Raising a lower bound a few operators at a time: one C–N π bond and one lone pair of the anion CC=[N-]

The anion C₂H₄N⁻ (SMILES CC=[N-], with its heavy atoms numbered from the left). Its heavy atoms lie in the xy plane. Bond lengths in Å: C2–N 1.20. We keep 4 electrons in 3 atom-centred combinations of RHF/cc-pVDZ orbitals, and freeze the other 20. They are 1 = pz(C2), 2 = pz(N), 3 = p(N).

Let a_p and b_p remove an up and a down electron from orbital p, and E_pq = a_p†a_q + b_p†b_q. Then H = Σ h_pq E_pq + ½ Σ (pq|rs) (E_pq E_rs − δ_qr E_ps) is defined by these rounded integrals, with h_pq = h_qp and (pq|rs) = (qp|rs) = (rs|pq). Any others are set to zero. That can drop small repulsion integrals, apart from their mean field, which we add to h. With that and the rounding, this H is only a model of the active space. Energies are in millihartree.
h11 = −1211, h22 = −1585, h33 = −1568, h12 = −165
(11|11) = 607, (11|22) = 370, (11|33) = 370, (22|22) = 724, (22|33) = 582, (33|33) = 585
(12|12) = 8, (13|13) = 4, (23|23) = 31
(11|12) = −12, (22|12) = −17, (33|12) = −11
(13|23) = 2

E₀ is the lowest energy of this finite-basis H for N↑ = 2 up and N↓ = 2 down electrons. Write u_p = a_p†a_p and d_p = b_p†b_p for the occupations. ⟨H⟩ is linear in the moments, the expectation values of normal-ordered products, which make up the reduced density matrices (RDMs). As H is real, we can take the state to be real, so that a product and its adjoint have the same moment. We also average every state over exchanging up and down, so that ⟨d1⟩ = ⟨u1⟩ and so on. Minimizing ⟨H⟩ over all values of the moments that meet a chosen set of necessary conditions is a semidefinite program, and gives a lower bound (the variational 2-RDM method, or bootstrap).

The N-representability conditions that we impose are:
- Sum rules: ⟨(N↑ − 2)X⟩ = ⟨(N↓ − 2)X⟩ = 0, where X is 1, a_p†a_q or b_p†b_q.
- Products of occupations have the moments of some probability distribution over determinants. Any other moment has the box bounds ±0.5.
- The square O†O has ⟨O†O⟩ ≥ 0 for every real combination O of the operators in a chosen basis, so that their moment matrix ⟨A†B⟩ is positive semidefinite. It has a block for each way of changing N↑ and N↓, up to exchanging them: a†a (with b†b and 1), a†b, aa, ba, a†a†, a†b†, a and a†. Complete blocks give the P (pair), Q (hole pair) and G (particle–hole) conditions. With only two holes, Q alone would already be exact.

This H is small enough to diagonalize, so we do that first. To make a trial state, we take the main kets of the exact lowest state, and optimize and round their amplitudes. This trial state, which we don't normalize, gives an upper bound. In its kets, pq creates the singlet pair a_p†b_q† + a_q†b_p†, and pp creates a_p†b_p†.
ψ = 50|12 33⟩ + 40|11 33⟩ + 31|22 33⟩ − 2|11 22⟩
Its energy is U ≈ −3388.777, and its correlation energy, counted from the determinant of its most occupied natural orbitals, is 25. The orbitals hold 1.08, 0.92 and 2.00 electrons. By the gap we mean U minus the lower bound, and by a gain or loss a rise or fall of the lower bound. We also solve with complete blocks beforehand, and use that bound and E₀ to judge our progress and decide when to stop.

We start with an empty basis. The bound is then −3616.0.

At each step we look for single operators or small groups that would rule out the current minimizer, and shortlist them, mainly by cheap estimates that use ψ. We try each candidate by solving again, and keep the one that raises the bound most per operator. Those that we show or work through are picked afterwards: the winner, and a sample that favours large gains and violations. Choices are made before rounding, and ties or very near ties are broken arbitrarily. Gains, losses and computed bounds follow from the rounded gaps, so a very small gain or loss shows as zero. Moments, matrix entries, weights and other diagnostics are each rounded from unrounded values, so they can disagree in the last digits, or show as zero when small. Numbers are computed in floating point unless they are called proved. Proved bounds are rounded outwards, and the windows between them come from the printed numbers, as do percentages. By the minimizer we mean the optimal moments, taken near their analytic centre if they aren't unique.

The dual solution is a certificate: it writes ⟨H⟩ as the bound plus nonnegative terms, such as weighted squares. A term's slack is its value in ψ, so the slacks add up to the gap and show where the bound, or ψ, falls short. In a tight certificate, an operator's square can therefore have a large weight only if the operator nearly annihilates ψ. A certificate's split into squares isn't unique, so squares that we quote in different places can come from different splits.

Step 1. The gap is 227.2. We try 22 candidates, and show 9.
Terms with most slack, taking at most one from each block: 377⟨u2u3d2d3⟩ has 48; 214⟨u1u3d1d3⟩ has 45.
(a) The minimizer has ⟨a1†b1†b2a2⟩ = −0.5 (0.16 in ψ; coefficient 16 in ⟨H⟩, counting every term with this moment), ⟨d2a1†a2⟩ = 0.5 (0.20 in ψ; coefficient −68 in ⟨H⟩), ⟨u1⟩ = 0.5, ⟨u2⟩ = 0.5, ⟨u1u2⟩ = 0 and ⟨a1†a2⟩ = 0.5. For O = a2†a1 − u2 + b1†b2,
⟨O†O⟩ = [⟨u1⟩ − ⟨u1u2⟩] + ⟨u2⟩ + [⟨u2⟩ − ⟨u1u2⟩] − 2⟨a1†a2⟩ + 2⟨a1†b1†b2a2⟩ − 2⟨d2a1†a2⟩ = 0.50 + 0.50 + 0.50 − 1.00 − 1.00 − 1.00 = −1.50, against 0.44 in ψ.
Adding a2†a1, u2 and b1†b2 would constrain ⟨a1†a2⟩, ⟨a1†b1†b2a2⟩ and ⟨d2a1†a2⟩, whose box-bound terms have slack 12 + 11 + 7 = 30. They gain 16.0.
(b) The minimizer has ⟨a1†b3†b2a3⟩ = −0.5 (0.00 in ψ; coefficient 8 in ⟨H⟩) and ⟨d3a1†a2⟩ = 0 (0.47 in ψ; coefficient −44 in ⟨H⟩). For A = a1†b3†, B = a2†b3†, C = a3†b1† and D = a3†b2†,
⟨A†A⟩ = 1 − ⟨u1⟩ − ⟨u3⟩ + ⟨u1d3⟩ = 0
⟨A†B⟩ = −⟨a1†a2⟩ + ⟨d3a1†a2⟩ = −0.5, ⟨B†B⟩ = 1 − ⟨u2⟩ − ⟨u3⟩ + ⟨u2d3⟩ = 0
⟨A†C⟩ = ⟨a1†b3†b1a3⟩ = −0.5, ⟨B†C⟩ = ⟨a1†b3†b2a3⟩ = −0.5, ⟨C†C⟩ = 1 − ⟨u1⟩ − ⟨u3⟩ + ⟨u1d3⟩ = 0
⟨A†D⟩ = ⟨a1†b3†b2a3⟩ = −0.5, ⟨B†D⟩ = ⟨a2†b3†b2a3⟩ = −0.5, ⟨C†D⟩ = −⟨a1†a2⟩ + ⟨d3a1†a2⟩ = −0.5, ⟨D†D⟩ = 1 − ⟨u2⟩ − ⟨u3⟩ + ⟨u2d3⟩ = 0
So O = A + B + C + D has ⟨O†O⟩ = −6.0, against 0 in ψ.
Adding a1†b3†, a2†b3†, a3†b1† and a3†b2† would constrain ⟨a2†b3†b2a3⟩, ⟨a1†a2⟩, ⟨a1†b3†b1a3⟩ and ⟨a1†b3†b2a3⟩, whose box-bound terms have slack 31 + 12 + 4 + 4 = 51. They gain 41.0.
Gains from other candidates: a2†a3 and b3†b2 → 29.0; a3†a2 and b3†b2 → 31.0; a1†b2, a2†b2 and a3†b3 → 43.3; b1a1, b2a1, b1a2 and b2a2 → 66.9; b1a1, b2a1 and b2a2 → 49.8; a1†b3†, a2†b3† and a3†b2† → 37.0; a2†b3† and a3†b2† → 31.0.
We keep b1a1, b2a1, b1a2 and b2a2. The operator b2a1 − 0.9 b1a1 takes an electron from the antibonding combination of pz(N) and pz(C2), φ2 − 0.9φ1 (where φ_p is orbital p), which holds only 0.03 down electrons. So its square averages to only 0.027 in ψ, against 0.33 for b2a1 alone. The new certificate has b2a1 in the square of b2a2 + 0.87 b1a1 − 0.46 b2a1 − 0.46 b1a2, with weight 82.

Step 2. The gap is 160.3. We try 22 candidates, and show 9.
(a) The minimizer has ⟨a2†b3†b2a3⟩ = −0.5 (0.00 in ψ; coefficient 62 in ⟨H⟩), ⟨u2⟩ = 0.60 and ⟨u2u3⟩ = 0.47. For O = a3†a2 + b3†b2,
⟨O†O⟩ = 2[⟨u2⟩ − ⟨u2u3⟩] + 2⟨a2†b3†b2a3⟩ = 0.26 − 1.00 = −0.74, against 0.001 in ψ.
Adding a3†a2 and b3†b2 would constrain ⟨a2†b3†b2a3⟩, whose box-bound term has slack 31. They gain 22.7.
(b) The minimizer has ⟨a1†b1†b3a3⟩ = −0.5 (−0.01 in ψ; coefficient 8 in ⟨H⟩) and ⟨a1†b2†b3a3⟩ = −0.5 (0.01 in ψ; coefficient 8 in ⟨H⟩). For A = a1†b1†, B = a3†b3† and C = a1†b2†,
⟨A†A⟩ = 1 − 2⟨u1⟩ + ⟨u1d1⟩ = 0
⟨A†B⟩ = ⟨a1†b1†b3a3⟩ = −0.5, ⟨B†B⟩ = 1 − 2⟨u3⟩ + ⟨u3d3⟩ = 0.06
⟨A†C⟩ = −⟨a1†a2⟩ + ⟨d1a1†a2⟩ = −0.32, ⟨B†C⟩ = ⟨a1†b2†b3a3⟩ = −0.5, ⟨C†C⟩ = 1 − ⟨u1⟩ − ⟨u2⟩ + ⟨u1d2⟩ = 0.40
So O = A + B + 0.7C has ⟨O†O⟩ = −1.9, against less than 0.01 in ψ.
Adding a1†b1†, a1†b2† and a3†b3† would constrain ⟨a1†a2⟩, ⟨a1†b2†b3a3⟩ and ⟨a1†b1†b3a3⟩, whose box-bound terms have slack 8 + 4 + 4 = 16. They gain 49.5.
(c) The minimizer has ⟨a1†b1†b3a3⟩ = −0.5 (−0.01 in ψ; coefficient 8 in ⟨H⟩) and ⟨a1†b2†b3a3⟩ = −0.5 (0.01 in ψ; coefficient 8 in ⟨H⟩). For A = a1†b1†, B = a3†b3† and C = a2†b1†,
⟨A†A⟩ = 1 − 2⟨u1⟩ + ⟨u1d1⟩ = 0
⟨A†B⟩ = ⟨a1†b1†b3a3⟩ = −0.5, ⟨B†B⟩ = 1 − 2⟨u3⟩ + ⟨u3d3⟩ = 0.06
⟨A†C⟩ = −⟨a1†a2⟩ + ⟨d1a1†a2⟩ = −0.32, ⟨B†C⟩ = ⟨a1†b2†b3a3⟩ = −0.5, ⟨C†C⟩ = 1 − ⟨u1⟩ − ⟨u2⟩ + ⟨u1d2⟩ = 0.40
So O = A + B + 0.7C has ⟨O†O⟩ = −1.9, against less than 0.01 in ψ.
Adding a1†b1†, a2†b1† and a3†b3† would constrain ⟨a1†a2⟩, ⟨a1†b2†b3a3⟩ and ⟨a1†b1†b3a3⟩, whose box-bound terms have slack 8 + 4 + 4 = 16. They gain 49.5.
Gains from other candidates: a1†b2, a2†b2 and a3†b3 → 43.1; a2†b2 and a3†b3 → 17.6; a3a1 and a3a2 → 23.4; b3a3 → 10.9; a1†b3† and a3†b2† → 4.0; a2†b2† and a3†b3† → 30.1.
We keep a1†b1†, a1†b2† and a3†b3†. The operator a1†b2† + 1.1 a1†b1† puts an electron into the bonding combination of pz(N) and pz(C2), φ2 + 1.1φ1, which already holds 0.97 down electrons. So its square averages to only 0.033 in ψ, against 0.33 for a1†b2† alone. The new certificate has a1†b2† in the square of a1†b1† + 0.39 a1†b2† + …, with weight 456, and its cross terms with a1†b2† supply −352 of the coefficient −660 of ⟨a1†a2⟩ in ⟨H⟩.

Step 3. The gap is 110.8. We try 22 candidates, and show 10.
Terms with most slack: 62(0.5 + ⟨a2†b3†b2a3⟩) has 31; 62(0.5 + ⟨a2†b2†b3a3⟩) has 30; 88⟨u1u3d1d3⟩ has 19.
(a) The minimizer has ⟨a2†b2†b3a3⟩ = −0.5 (−0.01 in ψ; coefficient 62 in ⟨H⟩), ⟨u2d2⟩ = 0.05 and ⟨u3d3⟩ = 0.71. For O = b2a2 + 0.5 b3a3,
⟨O†O⟩ = ⟨u2d2⟩ + 0.25⟨u3d3⟩ + ⟨a2†b2†b3a3⟩ = 0.05 + 0.18 − 0.50 = −0.27, against 0.37 in ψ.
Adding b3a3 would constrain ⟨a2†b2†b3a3⟩, whose box-bound term has slack 30. It gains 19.9.
(b) The minimizer has ⟨d1a1†a2⟩ = 0.37 (0.26 in ψ; coefficient −48 in ⟨H⟩), ⟨u1d2⟩ = 0.48 (0.33 in ψ), ⟨u1⟩ = 0.62 and ⟨u1d1⟩ = 0.29. For O = a2†b1 + 0.8 a1†b1,
⟨O†O⟩ = [⟨u1⟩ − ⟨u1d2⟩] + 0.64[⟨u1⟩ − ⟨u1d1⟩] − 1.6⟨d1a1†a2⟩ = 0.14 + 0.21 − 0.59 = −0.24, against 0 in ψ.
Adding a1†b1 and a2†b1 gains 41.1.
(c) The minimizer has ⟨a2†b2†b3a3⟩ = −0.5 (−0.01 in ψ; coefficient 62 in ⟨H⟩). For A = a2†b2† and B = a3†b3†,
⟨A†A⟩ = 1 − 2⟨u2⟩ + ⟨u2d2⟩ = 0
⟨A†B⟩ = ⟨a2†b2†b3a3⟩ = −0.5, ⟨B†B⟩ = 1 − 2⟨u3⟩ + ⟨u3d3⟩ = 0.00
So O = A + B has ⟨O†O⟩ = −1.0, against 0.19 in ψ.
Adding a2†b2† would constrain ⟨a2†b2†b3a3⟩ and ⟨a1†a2⟩, whose box-bound terms have slack 30 + 7 = 37. It gains 65.8.
Gains from other candidates: a2†a3 and b3†b2 → 14.2; a3†a2 and b3†b2 → 21.5; a1†b1, a2†b1 and a3†b3 → 49.1; a2†b2 and a3†b3 → 14.3; a2†b3 and a3†b2 → 24.5; a3a1 and a3a2 → 23.3; a2†b1† → 12.1.
We keep a2†b2†, which puts a pair into pz(N). The operator a2†b2† + 1.1 a1†b2† puts an electron into the bonding combination of pz(N) and pz(C2), φ2 + 1.1φ1, which already holds 0.97 up electrons. So its square averages to only 0.030 in ψ, against 0.21 for a2†b2† alone. The new certificate has a2†b2† in the square of a2†b2† + 0.54 a1†b2† − 0.38 a1†b1† + 0.09 a3†b3†, with weight 344, and its cross terms with a2†b2† supply −372 of the coefficient −660 of ⟨a1†a2⟩ in ⟨H⟩.

Step 4. The gap is 45.0. We try 22 candidates, and show 11.
Terms with most slack: 62(0.5 + ⟨a2†b3†b2a3⟩) has 31.
(a) The minimizer has ⟨a2†b3†b2a3⟩ = −0.5 (0.00 in ψ; coefficient 62 in ⟨H⟩), ⟨u2⟩ = 0.52, ⟨u3⟩ = 0.87 and ⟨u2d3⟩ = 0.39. For O = a2†b3† + a3†b2†,
⟨O†O⟩ = 2[1 − ⟨u2⟩ − ⟨u3⟩ + ⟨u2d3⟩] + 2⟨a2†b3†b2a3⟩ = 0.00 − 1.00 = −1.00, against 0 in ψ.
Adding a2†b3† and a3†b2† would constrain ⟨a2†b3†b2a3⟩, whose box-bound term has slack 31.0. They gain 31.0, though neither helps alone.
(b) The minimizer has ⟨a1†b3†b2a3⟩ = −0.5 (0.00 in ψ; coefficient 8 in ⟨H⟩), ⟨u1⟩ = 0.61, ⟨u1d3⟩ = 0.48, ⟨a1†a2⟩ = 0.5 and ⟨d3a1†a2⟩ = 0.41. For O = a3†b2† + 0.8 a1†b3† + 0.8 a2†b3†,
⟨O†O⟩ = 1.64[1 − ⟨u2⟩ − ⟨u3⟩ + ⟨u2d3⟩] + 0.64[1 − ⟨u1⟩ − ⟨u3⟩ + ⟨u1d3⟩] + 1.6⟨a1†b3†b2a3⟩ + 1.6⟨a2†b3†b2a3⟩ + 1.28[⟨d3a1†a2⟩ − ⟨a1†a2⟩] = 0.00 + 0.00 − 0.80 − 0.80 − 0.12 = −1.72, against 0 in ψ.
Adding a1†b3†, a2†b3† and a3†b2† would constrain ⟨a2†b3†b2a3⟩, ⟨a1†b3†b2a3⟩ and ⟨a1†a2⟩, whose box-bound terms have slack 31.0 + 4.0 + 0.6 = 35.6. They gain 41.0, though none of them helps alone.
(c) The minimizer has ⟨a1†b3†b1a3⟩ = −0.5 (0.00 in ψ; coefficient 8 in ⟨H⟩), ⟨u1u3⟩ = 0.48, ⟨u2u3⟩ = 0.39 and ⟨u3a1†a2⟩ = 0.5. For O = a1†a3 + b1†b3 + 0.9 a2†a3,
⟨O†O⟩ = 2[⟨u3⟩ − ⟨u1u3⟩] + 0.81[⟨u3⟩ − ⟨u2u3⟩] + 2⟨a1†b3†b1a3⟩ − 1.8⟨u3a1†a2⟩ + 1.8⟨a1†b3†b2a3⟩ = 0.78 + 0.39 − 1.00 − 0.90 − 0.90 = −1.63, against 0.51 in ψ.
Adding a1†a3, a2†a3 and b1†b3 would constrain ⟨a1†b3†b1a3⟩, ⟨a1†b3†b2a3⟩ and ⟨u3a1†a2⟩, whose box-bound terms have slack 4.0 + 4.0 + 0.6 = 8.6. They gain 9.5.
Gains from other candidates: a1†a3, b1†b3 and b2†b3 → 9.5; a3†a1 and b3†b2 → 3.0; a3†a2 and b3†b1 → 3.0; a3†a2 and b3†b2 → 21.0; a1†b1, a2†b2 and a3†b3 → 39.5; a2†b2 and a3†b3 → 29.9; b3a2 and b2a3 → 5.3; b3a3 → 5.9.
We keep a2†b3† and a3†b2†. Since a2†b3† puts an electron into the nearly full p(N), it nearly annihilates ψ, and its square averages to about 0 there. The new certificate has a2†b3† in the square of a2†b3† + 0.24 a3†b2†, with weight 127, and its cross terms with a2†b3† supply all of the coefficient 62 of ⟨a2†b3†b2a3⟩ in ⟨H⟩.

Step 5. The gap is 13.99. We try 22 candidates, and show 10.
Terms with most slack: the square of a3†b3† + 0.65 a1†b1† + 0.33 a2†b2† + … with weight 35 has 4.5; 8.0(0.5 + ⟨a1†b3†b1a3⟩) has 4.0.
(a) The minimizer has ⟨a1†b3†b2a3⟩ = −0.5 (0.00 in ψ; coefficient 8 in ⟨H⟩), ⟨u1⟩ = 0.61, ⟨u2⟩ = 0.52, ⟨u3⟩ = 0.87, ⟨u1d3⟩ = 0.48 and ⟨u2d3⟩ = 0.39. For O = a1†b3† + a3†b2†,
⟨O†O⟩ = [1 − ⟨u1⟩ − ⟨u3⟩ + ⟨u1d3⟩] + [1 − ⟨u2⟩ − ⟨u3⟩ + ⟨u2d3⟩] + 2⟨a1†b3†b2a3⟩ = 0.00 + 0.00 − 1.00 = −1.00, against 0 in ψ.
Adding a1†b3† would constrain ⟨a1†b3†b2a3⟩ and ⟨a1†a2⟩, whose box-bound terms have slack 4.0 + 0.6 = 4.6. It gains 9.96.
(b) For O = a2†b3† + a3†b1†,
⟨O†O⟩ = [1 − ⟨u2⟩ − ⟨u3⟩ + ⟨u2d3⟩] + [1 − ⟨u1⟩ − ⟨u3⟩ + ⟨u1d3⟩] + 2⟨a1†b3†b2a3⟩ = 0.00 + 0.00 − 1.00 = −1.00, against 0 in ψ.
Adding a3†b1† would constrain ⟨a1†b3†b2a3⟩ and ⟨a1†a2⟩, whose box-bound terms have slack 4.0 + 0.6 = 4.6. It gains 9.96.
Gains from other candidates: a3†a1 and b3†b1 → 2.95; a3†a1 and b3†b2 → 2.95; a3†a2 and b3†b1 → 2.95; a1†b1, a2†b1 and a3†b3 → 13.96; a2†b1 and a3†b3 → 3.99; a3a1 and a3a2 → 1.89; b3a3 → 5.85; a1†b3† and a3†b1† → 13.96.
We keep a1†b3†, which puts a pair into pz(C2) and p(N). Since a1†b3† puts an electron into the nearly full p(N), it nearly annihilates ψ, and its square averages to about 0 there. The new certificate has a1†b3† in the square of a1†b3† + 0.7 a2†b3† + 0.008 a3†b2†, with weight 526, and its cross terms with a1†b3† supply all of the coefficient 8 of ⟨a1†b3†b2a3⟩ in ⟨H⟩.

Step 6. The gap is 4.03. We try 11 candidates, and show 7.
Terms with most slack: 8.0(0.5 + ⟨a1†b3†b1a3⟩) has 4.0.
(a) The minimizer has ⟨a1†b3†b1a3⟩ = −0.5 (0.00 in ψ; coefficient 8 in ⟨H⟩), ⟨u1⟩ = 0.54, ⟨u3⟩ = 1.00 and ⟨u1d3⟩ = 0.54. For O = a1†b3† + a3†b1†,
⟨O†O⟩ = 2[1 − ⟨u1⟩ − ⟨u3⟩ + ⟨u1d3⟩] + 2⟨a1†b3†b1a3⟩ = 0.00 − 1.00 = −1.00, against 0 in ψ.
Adding a3†b1† would constrain ⟨a1†b3†b1a3⟩, whose box-bound term has slack 4.00. It gains 4.00.
(b) The minimizer has ⟨u1u3⟩ = 0.54. For O = a3†a1 + b3†b1,
⟨O†O⟩ = 2[⟨u1⟩ − ⟨u1u3⟩] + 2⟨a1†b3†b1a3⟩ = 0.00 − 1.00 = −1.00, against less than 0.01 in ψ.
Adding a3†a1 and b3†b1 would constrain ⟨a1†b3†b1a3⟩, whose box-bound term has slack 4.00. They gain 3.99.
(c) The minimizer has ⟨u2d3⟩ = 0.46, ⟨d3a1†a2⟩ = 0.47 and ⟨a1†b3†b2a3⟩ = 0. For O = b1a3 − 0.8 b2a3 + 0.7 b3a1,
⟨O†O⟩ = 1.49⟨u1d3⟩ + 0.64⟨u2d3⟩ − 1.6⟨d3a1†a2⟩ + 1.4⟨a1†b3†b1a3⟩ − 1.12⟨a1†b3†b2a3⟩ = 0.80 + 0.29 − 0.75 − 0.70 + 0.00 = −0.36, against 0.35 in ψ.
Adding b3a1, b1a3 and b2a3 would constrain ⟨a1†b3†b1a3⟩, whose box-bound term has slack 4.00. They gain 2.52, though none of them helps alone.
Gains from other candidates: a1†a3 and b1†b3 → 0.34; a1†b1, a2†b2 and a3†b3 → 4.00; a1†b1 and a3†b3 → 3.98; b3a1, b3a2 and b1a3 → 2.52.
We keep a3†b1†, which puts a pair into pz(C2) and p(N). The new certificate has a3†b1† in the square of a3†b1† + 0.64 a3†b2† + …, with weight 287, and its cross terms with a3†b1† supply −370 of the coefficient −660 of ⟨a1†a2⟩ in ⟨H⟩.

With 12 operators added, the bound is −3388.810 and the gap is 0.033. We stop here, because little is left to gain in this way.

If a square averages to −v at the minimizer, forcing it up to zero should raise the bound by about kv²/2, where k is its stiffness. A new operator often gains more than that, since it allows other squares too. One extra solve gives the stiffness of every square: 1/k = gᵀ(∇²Φ)⁻¹g, where g is the gradient of that average with respect to the independent moments, and Φ = −μ Σ log det is the interior-point solver's barrier, summed over the blocks and scalar inequalities, at the central path's point with μ = gap/200. These estimates can be a poor guide, so we leave them out at steps where box bounds account for much of the gap, and out of a step's table, or its set of worked examples, if that has an estimate far above the gap.

To judge what completing one block would gain, we can add up kv²/2 over the negative eigenvectors that it would have at the last minimizer:
block | lowest eigenvalue | Σ kv²/2 | gain
a†a | −0.00061 | 0.080 | 0.027
a†b | −0.00061 | 0.080 | 0.027
aa | 0.0006 | 0 | 0.000
ba | −0.00054 | 0.080 | 0.024
a†a† | 0 | 0 | 0.000
a†b† | −0.00061 | 0.080 | 0.027
Completing every block, which gives all of P, Q and G, would leave a gap of 0.006. Adding the T1 and T2 conditions as well, ⟨O†O + OO†⟩ ≥ 0 for every cubic O, would leave 0.006.

To see which of the first 5 choices still matter, we take each out of the final basis in turn:
operators | gain when added | loss if removed now
b1a1, b2a1, b1a2, b2a2 | 66.9 | 13.27
a1†b1†, a1†b2†, a3†b3† | 49.5 | 123.2
a2†b2† | 65.8 | 81.0
a2†b3†, a3†b2† | 31.0 | 41.0
a1†b3† | 9.96 | 4.00

A cheaper search takes the candidate with the highest score per operator at each step, without trying the others. Let −v be the lowest eigenvalue that the candidate's block would have at the minimizer, and s the average in ψ of that eigenvector's square. From the same start, each score picks up to 12 operators, and stops sooner if it finds no candidate that fits. These are its picks, and the gap after each:
By the violation v: a1†b3†, a2†b3†, a3†b1† and a3†b2† → 186.2; a1†b1†, a2†b2† and a3†b3† → 143.2; a1†b2† → 13.30; a2†b1† → 0.006.
By the relative violation v/(v + s): a1†b3† and a2†b3† → 225.2; a3†b1† → 217.2; a3†b2† → 186.2; a1†b1 and a1†b2 → 176.4; a2†b1 → 108.5; a3†b3 → 107.1; a2†b2 → 38.7; a1†b1† and a3†b3† → 34.7; a2†b2† → 4.12.
By their product v²/(v + s): a1†b3†, a2†b3†, a3†b1† and a3†b2† → 186.2; a1†b1†, a1†b2†, a2†b1† and a3†b3† → 168.2; a2†b2† → 0.006.
The search above left 0.033 after 12 operators.

For a proof in whole numbers, we take the conditions that we chose, and leave out operators or split blocks wherever that loses little. We then search for whole numbers near their sum-of-squares certificate for 20⟨H⟩, by lattice reduction and simulated annealing. Each Gram matrix Z below is given by its lower triangle. It is positive semidefinite, since in Gaussian elimination every pivot is positive, and so Σ Z_AB ⟨A†B⟩ ≥ 0.

b1a1: 573
b2a2: 160 535
b1a2: −289 −251 229
b2a1: −270 −213 160 190
Pivots: 573, 490, 24, 0.30

a1†b1†: 12622
a1†b2†: 7776 10815
a3†b3†: 80 80 10006
a2†b2†: 0 7481 620 9324
Pivots: 12622, 6024, 10005, 0.48

a3†b2†: 6740
a2†b3†: 620 6677
a1†b3†: 48 3643 5744
a3†b1†: 3614 32 80 5700
Pivots: 6740, 6620, 3744, 3736

Sum rules: (N↑ − 2)(−1040 a1†a2 − 15394 b1†b2)
Subtract the averages of all these from 20⟨H⟩. For example, these coefficients of 20⟨H⟩ split as follows:
⟨a1†a2⟩: −13200 = −45028 (a†b†) + 31828 (sum rules)
⟨d1a1†a2⟩: −960 = −1118 (ba) + 15552 (a†b†) − 15394 (sum rules)
⟨u3a1†a2⟩: −1040 = −1040 (sum rules)
⟨a1†b2†b1a2⟩: 320 = 320 (ba)
⟨a1†b1†b2a2⟩: 320 = 320 (ba)
⟨d2a1†a2⟩: −1360 = −928 (ba) + 14962 (a†b†) − 15394 (sum rules)
⟨d3a1†a2⟩: −880 = 14514 (a†b†) − 15394 (sum rules)
The part of the remainder that has only occupations is −67628 − 937⟨u1⟩ − 20520⟨u2⟩ − 17847⟨u3⟩ + 14480⟨u1u2⟩ + 14640⟨u1u3⟩ − 1055⟨u1d1⟩ + 3566⟨u1d2⟩ + 3356⟨u1d3⟩ + 22040⟨u2u3⟩ + 4621⟨u2d2⟩ + 9863⟨u2d3⟩ + 1694⟨u3d3⟩.
Its values on determinants, each averaged with its image under the exchange of up and down, are −67777 on u1u3d1d3, −67777 on u1u3d2d3, −67777 on u2u3d2d3, −67473 on u1u2d1d2, −66266.5 on u1u2d2d3 and −65851 on u1u2d1d3.
Every other moment cancels.
So E₀ ≥ −67777/20. The computed bound was −3388.810, so this shorter proof gives up 0.040.

With the trial state, we have proved −3388.850 ≤ E₀ ≤ −3388.776, a window of 0.074, or 0.30% of ψ's correlation energy. Our earlier diagonalization gave E₀ ≈ −3388.783, so the lower bound is off by 0.067 and the upper by 0.007.